A rational local energy for a sum of exponentials

(a) A particle in three dimensions has H = −∇² + V with V = −20e^(−r) + 2e^(−2r) (ħ²/2m = 1). E₀ is its lowest energy. Bound E₀ by Barta's inequality, with a polynomial factor in the positive function, and by a trial state.
(b) As in (a), with V = −20e^(−r) + 6e^(−2r).
(c) As in (a), with V = −20e^(−r) + 16e^(−2r).

Bounds are rounded outwards (lower ones down, upper ones up). Gaps and percentages come from the rounded numbers as printed.

(a) The ground state has no node, so work among s states. On u = rψ, with u(0) = 0, H acts as −u″ + Vu. Put z = 1 − e^(−r) ∈ (0, 1), so that z′ = 1 − z and V = −18 + 16z + 2z².

If u > 0 and U = Hu/u, the energy of any gu is ∫u²(g′² + Ug²), so E₀ ≥ inf U.

Take u = φ = z e^(−r). Then
  u′/φ = 1/z − 2
  u″/φ = 4 − 3/z
  U = 3/z − 22 + 16z + 2z²
  z(U + 47/6) = 3 − 85z/6 + 16z² + 2z³ = 2z(z − 1/2)² + 18(z − 11/27)² + 1/81 ≥ 0
so E₀ ≥ −47/6 > −7.834.

Take u = (1 + 9z/4)φ with φ = z e^(−7r/4). Then
  u′/φ = 1/z + 7/4 − 135z/16
  u″/φ = 2025z/64 − 347/16
  U = (59/16 − 3593z/64 + 38z² + 9z³/2)/(1 + 9z/4)
  (4 + 9z)(U + 27/4) = 167/4 − 2621z/16 + 152z² + 18z³ = (z − 1/2)²(5197/32 + 18z) + (243/32)(z − 7/18)² ≥ 0
so E₀ ≥ −27/4 = −6.75.

Take u = (1 + 13z/6 + 23z²/6)φ with φ = z e^(−13r/6). Then
  u′/φ = 1/z + 7/6 + 89z/36 − 713z²/36
  u″/φ = −1/z + 5/4 − 15059z/216 + 22103z²/216
  U = (1/z − 77/4 + 10091z/216 − 29087z²/216 + 197z³/3 + 23z⁴/3)/(1 + 13z/6 + 23z²/6)
  z(6 + 13z + 23z²)(U + 156/25) = 6 − 3903z/50 + 325283z²/900 − 598007z³/900 + 394z⁴ + 46z⁵ = (z − 1/5)²[46z(z − 2/3)² + (7106/15)(z − 11/20)² + (1451/1500 − 67z/100)] + (1 − z)(7787/45000 − z/8) + 631/11250 ≥ 0
so E₀ ≥ −156/25 = −6.24.

Upper bound. The mean energy of any trial state is at least E₀. The state u = z e^(−ar) has ⟨zⁿ⁺¹⟩/⟨zⁿ⟩ = (n + 3)/(2a + n + 3), and kinetic energy a(a + 1). So ⟨H⟩ = a(a + 1) − 18 + 48/(2a + 3) + 12/((a + 2)(2a + 3)), which has a minimum near a = 1.28, and a = 3/2 gives E₀ ≤ 15/4 − 18 + 8 + 4/7 = −159/28 < −5.678.

A more flexible state does better. Take u = (1 + 5z)φ with φ = z e^(−2r), so that u′/φ = 1/z + 7 − 20z. Averaging over the normalized φ², ⟨zⁿ⁺¹⟩/⟨zⁿ⟩ = (n + 3)/(n + 7), so ⟨1/z²⟩ = 15, ⟨1/z⟩ = 3, ⟨z⟩ = 3/7, ⟨z²⟩ = 3/14, ⟨z³⟩ = 5/42 and ⟨z⁴⟩ = 1/14. Then
  norm = ⟨1 + 10z + 25z²⟩ = 1 + 30/7 + 75/14 = 149/14
  kinetic = ⟨1/z² + 14/z + 9 − 280z + 400z²⟩ = 15 + 42 + 9 − 120 + 600/7 = 222/7
  potential = ⟨−18 − 164z − 288z² + 420z³ + 50z⁴⟩ = −18 − 492/7 − 432/7 + 50 + 25/7 = −675/7
and E₀ ≤ (222/7 − 675/7)/(149/14) = −906/149 < −6.080.

So −6.240 ≤ E₀ ≤ −6.080, a gap of 2.6% of the binding energy. Numerically (uncertified) E₀ ≈ −6.1005. On the same scale the lower bounds −7.834, −6.750 and −6.240 miss it by 28%, 11% and 2.3%, and the upper bounds −5.678 and −6.080 by 6.9% and 0.34%.

(b) Put z = 1 − e^(−r) ∈ (0, 1), so that z′ = 1 − z and V = −14 + 8z + 6z².

Take u = φ = z e^(−r). Then
  u′/φ = 1/z − 2
  u″/φ = 4 − 3/z
  U = 3/z − 18 + 8z + 6z²
  z(U + 20/3) = 3 − 34z/3 + 8z² + 6z³ = 6z(z − 1/2)² + 14(z − 11/24)² + 17/288 ≥ 0
so E₀ ≥ −20/3 > −6.667.

Take u = (1 + 2z)φ with φ = z e^(−3r/2). Then
  u′/φ = 1/z + 3/2 − 7z
  u″/φ = 49z/2 − 71/4
  U = (15/4 − 89z/2 + 22z² + 12z³)/(1 + 2z)
  (1 + 2z)(U + 35/6) = 115/12 − 197z/6 + 22z² + 12z³ = 12z(z − 1/2)² + 34(z − 215/408)² + 695/4896 ≥ 0
so E₀ ≥ −35/6 > −5.834.

Upper bound, from the last function. Averaging over the normalized φ², ⟨zⁿ⁺¹⟩/⟨zⁿ⟩ = (n + 3)/(n + 6), so ⟨1/z²⟩ = 10, ⟨1/z⟩ = 5/2, ⟨z⟩ = 1/2, ⟨z²⟩ = 2/7, ⟨z³⟩ = 5/28 and ⟨z⁴⟩ = 5/42. Then
  norm = ⟨1 + 4z + 4z²⟩ = 1 + 2 + 8/7 = 29/7
  kinetic = ⟨1/z² + 3/z − 47/4 − 21z + 49z²⟩ = 10 + 15/2 − 47/4 − 21/2 + 14 = 37/4
  potential = ⟨−14 − 48z − 18z² + 56z³ + 24z⁴⟩ = −14 − 24 − 36/7 + 10 + 20/7 = −212/7
and E₀ ≤ (37/4 − 212/7)/(29/7) = −589/116 < −5.077.

So −5.834 ≤ E₀ ≤ −5.077, a gap of 15% of the binding energy. Numerically (uncertified) E₀ ≈ −5.1356. On the same scale the lower bounds −6.667 and −5.834 miss it by 30% and 14%, and the upper by 1.1%.

(c) Put z = 1 − e^(−r) ∈ (0, 1), so that z′ = 1 − z and V = −4 − 12z + 16z².

Take u = φ = z e^(−r). Then
  u′/φ = 1/z − 2
  u″/φ = 4 − 3/z
  U = 3/z − 8 − 12z + 16z²
  z(U + 9/2) = 3 − 7z/2 − 12z² + 16z³ = 16z(z − 5/8)² + 8(z − 39/64)² + 15/512 ≥ 0
so E₀ ≥ −9/2 = −4.5.

Take u = (1 + z)φ with φ = z e^(−r). Then
  u′/φ = 1/z − 3z
  u″/φ = −1/z − 6 + 9z
  U = (1/z + 2 − 25z + 4z² + 16z³)/(1 + z)
  z(1 + z)(U + 33/8) = 1 + 49z/8 − 167z²/8 + 4z³ + 16z⁴ = z(z − 5/8)²(24 + 16z) + (23/8)(z − 13/23)² + 15/184 ≥ 0
so E₀ ≥ −33/8 = −4.125.

Take u = (1 + z/3 + 4z²)φ with φ = z e^(−4r/3). Then
  u′/φ = 1/z − 5/3 + 98z/9 − 52z²/3
  u″/φ = −3/z + 77/3 − 2384z/27 + 676z²/9
  U = (3/z − 89/3 + 2024z/27 − 712z²/9 − 128z³/3 + 64z⁴)/(1 + z/3 + 4z²)
  z(3 + z + 12z²)(U + 52/15) = 9 − 393z/5 + 10276z²/45 − 2936z³/15 − 128z⁴ + 192z⁵ = (z − 3/10)²[192z(z − 2/3)² + (1216/5)(z − 151/240)² + 481/1500] + (1/2)(z − 587/750)² + 67/140625 ≥ 0
so E₀ ≥ −52/15 > −3.467.

Upper bound. The mean energy of any trial state is at least E₀. The state u = z e^(−ar) has ⟨zⁿ⁺¹⟩/⟨zⁿ⟩ = (n + 3)/(2a + n + 3), and kinetic energy a(a + 1). So ⟨H⟩ = a(a + 1) − 4 − 36/(2a + 3) + 96/((a + 2)(2a + 3)), which has a minimum near a = 0.784, and a = 1 gives E₀ ≤ 2 − 4 − 36/5 + 32/5 = −14/5 = −2.8.

A more flexible state does better. Take u = (1 + 5z)φ with φ = z e^(−5r/4), so that u′/φ = 1/z + 31/4 − 65z/4. Averaging over the normalized φ², ⟨zⁿ⁺¹⟩/⟨zⁿ⟩ = 2(n + 3)/(2n + 11), so ⟨1/z²⟩ = 63/8, ⟨1/z⟩ = 9/4, ⟨z⟩ = 6/11, ⟨z²⟩ = 48/143, ⟨z³⟩ = 32/143 and ⟨z⁴⟩ = 384/2431. Then
  norm = ⟨1 + 10z + 25z²⟩ = 1 + 60/11 + 1200/143 = 193/13
  kinetic = ⟨1/z² + 31/(2z) + 441/16 − 2015z/8 + 4225z²/16⟩ = 63/8 + 279/8 + 441/16 − 6045/44 + 975/11 = 345/16
  potential = ⟨−4 − 52z − 204z² − 140z³ + 400z⁴⟩ = −4 − 312/11 − 9792/143 − 4480/143 + 153600/2431 = −12900/187
and E₀ ≤ (345/16 − 12900/187)/(193/13) < −3.194.

So −3.467 ≤ E₀ ≤ −3.194, a gap of 9.0% of the zero-point energy (3.02). Numerically (uncertified) E₀ ≈ −3.2345. On the same scale the lower bounds −4.500, −4.125 and −3.467 miss it by 42%, 29% and 7.7%, and the upper bounds −2.800 and −3.194 by 14% and 1.3%.